Bose–Bose mixture on the kagome lattice at filling 1/4 + 1/4

Each site of the infinite kagome lattice (corner-sharing triangles) holds any number of bosons a and b, with n = n_a + n_b. A site has 4 neighbours.
H = −Σ_⟨ij⟩ K_ij + Σ u_i, with K_ij = a_i†a_j + b_i†b_j + h.c. and u = 6n_a(n_a − 1) + 6n_b(n_b − 1) − 6n_a n_b.
Bound e, the lowest energy per site at mean density ⟨n_a⟩ = 1/4 and ⟨n_b⟩ = 1/4.

Bounds and percentage ranges are rounded outwards (lower ends down, upper ends up). Gaps and other percentages come from the printed numbers.

Anderson's bound writes H as a sum of overlapping cluster Hamiltonians h, each at least its lowest level. A chemical potential handles the density: replacing u by v = u + 5.77n shifts e by 2.885. Each h conserves N = Σ n, so small N can be diagonalized (levels at or near the minimum are rounded down, to certified floors). For the tail of large N, h is bounded by a sum of one-site floors, since ±K_ij ≤ n_i + n_j, and minimizing over the composition gives u ≥ (3/2)n² − 6n.
A bond has h = −K₁₂ + ¼(v₁ + v₂). On |a, b⟩, |ab, 0⟩ (symmetrized) it is [2.885, −2; −2, 1.385]. For N = 0…5 the lowest levels, with their (N_a, N_b), are 0, 0.443 (1, 0), −0.0011 (1, 1), 0.749 (2, 1), 0.718 (2, 2), 2.27 (3, 2). For whole n the floor is 0.375n² − 1.0575n ≥ n − 2.7975 on each end, so h ≥ N − 5.595, which is at least 0.405 from N = 6 on. So e ≥ −2.885 + 2 × (−0.0011) ≥ −2.888.

For the star of bonds around a site, let h be 0.31u + 2.08n at the centre, plus the mean of 0.69u + 3.07n − 2K over its 4 neighbours. For N = 0…3 the lowest levels, with their (N_a, N_b), are 0, 0.228 (1, 0), 0.0001 (1, 1), 0.192 (2, 1), and none is below 0.047 from there to N = 16. For whole n the floor is 0.465n² − 1.78n ≥ n − 4.155 on the centre and 0.25875n² − 0.7675n ≥ n − 2.97375 on each of 4 tips, so h ≥ N − 16.05, which is at least 0.95 from N = 17 on. The stars add up to H with u replaced by u + 5.15n, so e ≥ −2.575 + 0 ≥ −2.575.

Trial states bound e from above. The best Gutzwiller product of one-site states that was found has probabilities P(0), P(1), … ≈ 0.633, 0.243, 0.115, 0.009, <0.001, … with |⟨a⟩| = 0.45 and |⟨b⟩| = 0.45. From its unrounded amplitudes, on-site energy −0.617 and hopping −1.631 give e ≤ −2.248. Products of clusters of 2 sites, holding 1/4 of the bonds, give −2.262. Those of 3 sites, holding 1/2 of the bonds, give −2.283.

In the table, a cluster's bonds first have equal weights within a class, each with its share of its ends. Then each u, n_a, n_b and bond gets its own weight. The chemical potential is optimized for every entry. Sectors up to the listed N are certified one by one, on symmetric states, which hold the lowest level by Perron–Frobenius. An asterisk means that the tail's floor is reached, so a higher N could do better. The stars worked out above go to a higher N than their row, and prove more. Gaps from the reweighted bounds to −2.283 are relative to T = 1.63, the size of the hopping energy in the cluster product.
clusters | sites | N ≤ | states in the largest sector | e ≥ (equal) | e ≥ (reweighted) | gap | seconds
bonds | 2 | 18 | 50 | −2.887 | −2.887 | 37% | 0.6
pairs of adjacent bonds | 3 | 12 | 400 | −2.706 | −2.687 | 25% | 3
triangles | 3 | 10 | 78 | −2.687 | −2.687 | 25% | 0.3
stars | 5 | 15 | 8579 | −2.751* | −2.576* | 18% | 10

For the stars, leaving the weights of n or of u unoptimized gives −2.639 or −2.640. With all weights free, also making equivalent sites agree on every P(n) up to n = 4 gives −2.563. Thus −2.563 ≤ e ≤ −2.283, and the Gutzwiller bound is too high by 2.1% to 20% of T.

With the hopping scaled by s, using reweighted pairs of adjacent bonds:
s | e ≥ | Gutzwiller e ≤
1/4 | −1.594 | −1.499
1/2 | −1.867 | −1.564
3/4 | −2.251 | −1.863
5/4 | −3.148 | −2.670
3/2 | −3.622 | −3.112
2 | −4.590 | −4.030
As e is concave in s, the true hopping energy at s = 1 is at least (−4.59 + 2.283)/1 = −2.307 and at most (−2.283 + 1.594)/0.75 < −0.918.